The transverse-field Ising model on a gyroelongated pentagonal pyramid, at Γ = 2

With Pauli matrices on 11 sites, H = C − Γ Σ Xᵢ and C = Σ J ZᵢZⱼ over 25 bonds:
J = 2 on 3–8, 3–9, 3–11
J = 1 on the path 1–2–…–5, 1–5, 1–7, 1–11, 2–7, 2–8, 4–9, 4–10, 5–10, 5–11, 6–7, 6–10, 7–8, 9–10
J = −1 on 1–6, 2–11, 4–11, 5–6, 8–9
Bound the lowest energy E₀.

Bounds are rounded outwards (lower ones down, upper ones up), and the values g(b) are rounded down before they are summed. Errors come from the printed bounds.

C is least, −16, in 4 configurations, such as {1,3,7,10} down, which frustrates 1–6, 1–7, 2–8, 4–5, 4–9, 5–11. So −16 − 11×2 = −38 ≤ E₀ ≤ −22, the energy with every X = 1. Give each site half of its bonds' energy, of size at most ½Σ|J|. Xᵢ anticommutes with that, so E₀ ≥ −3×√(2² + 2²) − 6×√(2² + 2.5²) − √(2² + 3²) − √(2² + 4²) ≥ −35.773. That ignores frustration. Sharing out only 0.55C, and bounding the rest by C's minimum, E₀ ≥ −0.45×16 − 3×√(2² + 1.1²) − 6×√(2² + 1.375²) − √(2² + 1.65²) − √(2² + 2.2²) ≥ −34.176.

No off-diagonal element is positive, so E₀ ≥ min Hψ/ψ over configurations, for any ψ > 0 (Barta). Take ψ = r^(C/2) with r = 0.816. If flipping site i raises C by 2bᵢ, then Hψ/ψ = Σ g(bᵢ) with g(b) = −b/2 − 2×0.816ᵇ, which is at least −4.394 at b = 8, −3.591 at 6, −3.224 at 5, −2.887 at 4, −2.587 at 3, −2.332 at 2, −2.132 at 1, −2 at 0, −1.951 at −1, −2.004 at −2, −2.181 at −3, −2.511 at −4, −3.029 at −5, −3.775 at −6, −6.175 at −8. The worst configuration at each value of C:
C | configurations | down spins of the worst | Hψ/ψ
−16 | 4 | {1,3,7,10} | g(8) + 2g(4) + 3g(3) + 2g(2) + 3g(1) ≥ −28.989
−14 | 20 | {1,3,5,7,10} | g(8) + g(6) + 4g(3) + 2g(2) + g(0) + 2g(−1) ≥ −28.899
−12 | 36 | {1,3,6,7,10} | g(8) + g(4) + 4g(3) + g(2) + g(1) + g(0) + g(−1) + g(−2) ≥ −28.048
−10 | 78 | {1,3,5,7} | g(8) + g(6) + 2g(3) + g(2) + 3g(1) + g(−1) + 2g(−2) ≥ −27.846
−8 | 128 | {1,2,3,5,7,10} | g(6) + g(5) + g(4) + 2g(3) + g(2) + 2g(0) + g(−1) + 2g(−3) ≥ −27.521
−6 | 148 | {3,6,7,10} | g(8) + 2g(3) + 3g(2) + 2g(1) + 2g(−3) + g(−4) ≥ −27.701
−4 | 208 | {1,5,6,8} | g(4) + 3g(3) + 2g(2) + g(1) + g(0) + g(−1) + g(−4) + g(−5) ≥ −26.935
−2 | 242 | {2,4,6,8,9} | g(4) + 2g(3) + 2g(2) + 2g(1) + g(0) + 2g(−3) + g(−6) ≥ −27.126
0 | 260 | {1,7,10} | g(4) + 2g(2) + 3g(1) + g(0) + 3g(−1) + g(−8) ≥ −27.975
2 | 288 | {1,5,6} | g(4) + 2g(3) + g(2) + 2g(0) + 2g(−1) + 2g(−3) + g(−8) ≥ −28.832
4 | 228 | {5,7} | g(4) + g(3) + g(1) + 2g(0) + 3g(−1) + g(−2) + g(−3) + g(−8) ≥ −27.819
6 | 178 | {1,5,7} | 2g(2) + 2g(1) + 3g(−1) + 2g(−2) + g(−3) + g(−8) ≥ −27.145
8 | 120 | {1,6} | g(5) + g(2) + 2g(0) + g(−1) + g(−2) + 4g(−3) + g(−8) ≥ −28.41
10 | 52 | {7} | g(4) + g(2) + 3g(−1) + g(−2) + 3g(−3) + g(−4) + g(−8) ≥ −28.305
12 | 40 | {1} | g(3) + g(0) + 2g(−1) + 2g(−2) + 3g(−3) + g(−4) + g(−8) ≥ −27.726
14 | 14 | {6,7} | g(2) + 2g(−1) + 3g(−2) + 3g(−3) + g(−5) + g(−8) ≥ −27.993
18 | 4 | {6} | g(0) + 3g(−2) + 4g(−3) + 2g(−5) + g(−8) ≥ −28.969
So Barta's bound is E₀ ≥ −28.989.

The eigenvector certifies −26.46196 ≤ E₀ ≤ −26.46195. It has mean X ≈ 0.80, and weight ≈ 0.076 on the 4 minima of C. Optimized Barta and Rayleigh bounds, with sizes counted after symmetry, and errors from that upper end relative to the 4.46195 that it gains below −22:
  log ψ ∝ C (1 parameter): −28.984 (57%) and −26.238 (5.0%)
  a weight per bond (14 parameters, 0.1 s): −27.638 (26%) and −26.357 (2.4%)
  + ZᵢZⱼ at distance 2 (28 parameters, 0.2 s): −27.070 (14%) and −26.445 (0.38%)
  + all ZᵢZⱼ (31 parameters, 0.1 s): −27.008 (12%) and −26.445 (0.38%)
  + any function of each bᵢ (53 parameters, 0.7 s): −26.649 (4.2%) and −26.4592 (0.062%)
Minimizing ⟨H⟩ subject only to ⟨O†O⟩ ≥ 0 needs no enumeration. It gives −27.059 (13%; 100 moments) with O spanned by 1 and single Paulis, −27.059 (13%; 316 moments, 0.1 s) with bond ZZ too and −26.502 (0.90%; 2682 moments, 8 s) with all bond strings.

The two simple lower bounds at other fields, each retuned, with wC shared out among the sites and the rest bounded by C's minimum:
Γ | w | anticommutation ≥ | r | Barta ≥ | E₀ ≤
0.25 | 0.05 | −18.30 | 0.601 | −16.87 | −16.23
1 | 0.25 | −25.10 | 0.735 | −21.15 | −19.08
3 | 0.8 | −43.27 | 0.8622 | −38.26 | −35.94
10 | 1 | −113.66 | 0.952 | −111.87 | −110.85